Keeping one direction of a positive remainder for a linear rotor in an axial field

(a) A linear rotor has H = L² + V with V = 2 cos θ − cos²θ, in units of its rotational constant. E₀ is its lowest energy with L_z = 2. Compare V with a solvable potential, then improve that bound by the Cauchy–Schwarz inequality.
(b) As in (a), with V = 6 cos θ − cos²θ.
(c) As in (a), with V = 10 cos θ − cos²θ.

Bounds are rounded outwards (lower ones down, upper ones up). Percentages come from the rounded numbers as printed.

(a) Writing ψ = f(θ) sin²θ e^(2iϕ) turns H into −∇² + V on f, where ∇²f = f″ + 5f′ cot θ, with weight sin⁵θ, and V gains the constant 6. With c = cos θ ∈ [−1, 1] and the constant 6 included, V = −c² + 2c + 6.

Without V, H₀ has the levels n(n + 5), with φ = 1 at energy e₀ = 0 and a gap Δ = 6 above it. The remainder P = V − 3 is nonnegative,
  V − 3 = −c² + 2c + 3 = (c + 1)(3 − c) ≥ 0
and dropping it gives E₀ ≥ 3.

Keep instead P ≥ |Pφ⟩⟨Pφ|/⟨P⟩ and H₀ ≥ e₀ + Δ(1 − |φ⟩⟨φ|). Their sum exceeds e₀ by at least the lower eigenvalue δ of a 2 × 2 matrix on the span of φ and Pφ, with trace Δ + ⟨P²⟩/⟨P⟩ and determinant Δ⟨P⟩. Averaging over the normalized measure, ⟨cⁿ⁺²⟩/⟨cⁿ⟩ = (n + 1)/(n + 7) and odd moments vanish, so ⟨c²⟩ = 1/7 and ⟨c⁴⟩ = 1/21. Then
  ⟨P⟩ = ⟨−c² + 2c + 3⟩ = −1/7 + 3 = 20/7
  ⟨P²⟩ = ⟨c⁴ − 4c³ − 2c² + 12c + 9⟩ = 1/21 − 2/7 + 9 = 184/21
  trace = 6 + (184/21)/(20/7) = 136/15 and determinant = 120/7
so E₀ ≥ 3 + δ = 3 + 68/15 − √((68/15)² − 120/7) > 5.687. From above, φ itself gives E₀ ≤ 3 + 20/7 = 41/7 < 5.858.

Take f = 1 − c/3 + c²/3, so that f′ = (1/3 − 2c/3) sin θ. With ⟨c⁶⟩ = 5/231 as well,
  norm = ⟨c⁴/9 − 2c³/9 + 7c²/9 − 2c/3 + 1⟩ = 1/189 + 1/9 + 1 = 211/189
  kinetic = ⟨−4c⁴/9 + 4c³/9 + c²/3 − 4c/9 + 1/9⟩ = −4/189 + 1/21 + 1/9 = 26/189
  potential = ⟨−c⁶/9 + 4c⁵/9 − 5c⁴/9 + 8c³/9 + 7c²/3 − 2c + 6⟩ = −5/2079 − 5/189 + 1/3 + 6 = 4369/693
and E₀ ≤ (26/189 + 4369/693)/(211/189) = 13393/2321 < 5.771.

So 5.687 ≤ E₀ ≤ 5.771, a gap of 0.96% of the height above the bottom of the well (8.75). Numerically (uncertified) E₀ ≈ 5.7548. On the same scale the lower bounds 3.000 and 5.687 miss it by 31% and 0.77%, and the upper bounds 5.858 and 5.771 by 1.2% and 0.19%. The projection recovers 98% of what dropping P lost.

(b) With c = cos θ ∈ [−1, 1] and the constant 6 included, V = −c² + 6c + 6.

Without V, H₀ has the levels n(n + 5), with φ = 1 at energy e₀ = 0 and a gap Δ = 6 above it. The remainder P = V + 1 is nonnegative,
  V + 1 = −c² + 6c + 7 = (c + 1)(7 − c) ≥ 0
and dropping it gives E₀ ≥ −1.

Averaging over the normalized measure, ⟨cⁿ⁺²⟩/⟨cⁿ⟩ = (n + 1)/(n + 7) and odd moments vanish, so ⟨c²⟩ = 1/7 and ⟨c⁴⟩ = 1/21. Then
  ⟨P⟩ = ⟨−c² + 6c + 7⟩ = −1/7 + 7 = 48/7
  ⟨P²⟩ = ⟨c⁴ − 12c³ + 22c² + 84c + 49⟩ = 1/21 + 22/7 + 49 = 1096/21
  trace = 6 + (1096/21)/(48/7) = 245/18 and determinant = 288/7
so E₀ ≥ −1 + δ = −1 + 245/36 − √((245/36)² − 288/7) > 3.53. From above, φ itself gives E₀ ≤ −1 + 48/7 = 41/7 < 5.86.

Take f = 1 − c + c², so that f′ = (1 − 2c) sin θ. With ⟨c⁶⟩ = 5/231 as well,
  norm = ⟨c⁴ − 2c³ + 3c² − 2c + 1⟩ = 1/21 + 3/7 + 1 = 31/21
  kinetic = ⟨−4c⁴ + 4c³ + 3c² − 4c + 1⟩ = −4/21 + 3/7 + 1 = 26/21
  potential = ⟨−c⁶ + 8c⁵ − 9c⁴ + 8c³ + 5c² − 6c + 6⟩ = −5/231 − 3/7 + 5/7 + 6 = 1447/231
and E₀ ≤ (26/21 + 1447/231)/(31/21) = 1733/341 < 5.09.

So 3.53 ≤ E₀ ≤ 5.09, a gap of 13% of the height above the bottom of the well (12.0). Numerically (uncertified) E₀ ≈ 5.000. On the same scale the lower bounds −1.00 and 3.53 miss it by 50% and 12%, and the upper bounds 5.86 and 5.09 by 7.2% and 0.75%. The projection recovers 76% of what dropping P lost. Temple's inequality can't use this φ and this gap, because ⟨P⟩ ≥ Δ.

(c) With c = cos θ ∈ [−1, 1] and the constant 6 included, V = −c² + 10c + 6.

Without V, H₀ has the levels n(n + 5), with φ = 1 at energy e₀ = 0 and a gap Δ = 6 above it. The remainder P = V + 5 is nonnegative,
  V + 5 = −c² + 10c + 11 = (c + 1)(11 − c) ≥ 0
and dropping it gives E₀ ≥ −5.

Averaging over the normalized measure, ⟨cⁿ⁺²⟩/⟨cⁿ⟩ = (n + 1)/(n + 7) and odd moments vanish, so ⟨c²⟩ = 1/7 and ⟨c⁴⟩ = 1/21. Then
  ⟨P⟩ = ⟨−c² + 10c + 11⟩ = −1/7 + 11 = 76/7
  ⟨P²⟩ = ⟨c⁴ − 20c³ + 78c² + 220c + 121⟩ = 1/21 + 78/7 + 121 = 2776/21
  trace = 6 + (2776/21)/(76/7) = 1036/57 and determinant = 456/7
so E₀ ≥ −5 + δ = −5 + 518/57 − √((518/57)² − 456/7) > −0.09. From above, φ itself gives E₀ ≤ −5 + 76/7 = 41/7 < 5.86.

Take f = 1 − 2c + c², so that f′ = (2 − 2c) sin θ. With ⟨c⁶⟩ = 5/231 as well,
  norm = ⟨c⁴ − 4c³ + 6c² − 4c + 1⟩ = 1/21 + 6/7 + 1 = 40/21
  kinetic = ⟨−4c⁴ + 8c³ − 8c + 4⟩ = −4/21 + 4 = 80/21
  potential = ⟨−c⁶ + 14c⁵ − 40c⁴ + 40c³ − 5c² − 14c + 6⟩ = −5/231 − 40/21 − 5/7 + 6 = 776/231
and E₀ ≤ (80/21 + 776/231)/(40/21) = 207/55 < 3.77.

So −0.09 ≤ E₀ ≤ 3.77, a gap of 26% of the height above the bottom of the well (14.7). Numerically (uncertified) E₀ ≈ 3.671. On the same scale the lower bounds −5.00 and −0.09 miss it by 59% and 26%, and the upper bounds 5.86 and 3.77 by 15% and 0.67%. The projection recovers 57% of what dropping P lost. Temple's inequality can't use this φ and this gap, because ⟨P⟩ ≥ Δ.